Extinction rate of an epidemic with temporary immunity

Each site of an infinite chain is empty (0) or holds a particle (infected, I, or recovered and immune, R). Strings of adjacent sites change as follows:
I → R at rate 1
R → 0 at rate 0.75
I0 → II and 0I → II at rate 0.5 each
Bound the gap α above the empty state: the supremum of the rates at which the mean particle number decays exponentially from every finite start.

Bounds are rounded outwards (lower ones down, upper ones up). The percentage width comes from the printed bounds.

Let [w] count the occurrences of a pattern w, with * for any site, and let a prime denote the expected rate of change. Empty sites can be eliminated, as in [I0] = [I] − [II] − [IR]. Then
[I]′ = −[II] − 0.5[IR] − 0.5[RI]
[R]′ = [I] − 0.75[R]
[II]′ = [I] − 3[II] − 0.5[IR] − 0.5[RI] + [I*I] − [III] − [IRI]
[IR]′ = [II] − 1.75[IR] + 0.5[I*R] − 0.5[IIR] − 0.5[IRR]
[RI]′ = [II] − 1.75[RI] + 0.5[R*I] − 0.5[RII] − 0.5[RRI]

Lower bounds. These equations need not close. It is enough to find a combination F, at least a multiple of the particle number, with F′ ≤ −γF in every finite configuration; then α ≥ γ.
- F = 100[I] + [R] has F′ = [I] − 0.75[R] − 100[II] − 50[IR] − 50[RI]. On the configurations I, R, II, IR, RI, RR, −F′/F is −0.01, 0.75, 0.49, 0.49, 0.49, 0.75. In general −F′ + 0.01F = 0.76[R] + 100[II] + 50[IR] + 50[RI] ≥ 0, which does not show decay.
- F = 100[I] + [R] − 56[II] − 19[IR] − 19[RI] = 44[I] + [R] + 19[0I] + 37[I0] + 18[IR] has F′ = −55[I] − 0.75[R] + 30[II] + 11.25[IR] + 11.25[RI] − 56[I*I] − 9.5[I*R] + 56[III] + 9.5[IIR] + 56[IRI] + 9.5[IRR] − 9.5[R*I] + 9.5[RII] + 9.5[RRI]. On the configurations I, R, II, IR, RI, RR, −F′/F is 0.55, 0.75, 0.56, 0.54, 0.54, 0.75. In general −F′ − 0.52F = 0.26[I] + 0.23[R] + 1.37[0I] + 1.37[I0] + 1.86[II] + 56[I0I] + 9.5[I0R] + 9.5[R0I] ≥ 0, so α ≥ 0.52.

Upper bounds. Ending the process once its particles span more than 2 sites only speeds the decay. The shapes I, R, II, IR, RI, RR then have the generator G = [[−2,1,1,0,0,0], [0,−0.75,0,0,0,0], [0,0,−3,1,1,0], [0.75,0,0,−2.25,0,1], [0.75,0,0,0,−2.25,1], [0,1.5,0,0,0,−1.5]]. The vector f = (8, 3, 7, 8, 8, 6) has −Gf = (6, 2.25, 5, 6, 6, 4.5) ≤ 0.750f, so α ≤ 0.750. Widths 1, 2, 3, 5, 7 with f optimized give 0.751, 0.750, 0.750, 0.644, 0.596 (the last in 1 s).

An F with F′ ≥ −γF likewise gives α ≤ γ. Linear programs over the patterns up to each length, verified in integers, give:
length | α ≥ | α ≤ | seconds
1 | fails (≈ −0.0010) | 0.750 | 0.2
2 | 0.560 | 0.750 | 0.2
3 | 0.575 | 0.666 | 0.2
4 | 0.577 | 0.622 | 0.6
5 | 0.577 | 0.601 | 5

So 0.577 ≤ α ≤ 0.596, a width of 3.2% of the upper bound. Of the lengths tried, 2 is the first to prove exponential extinction.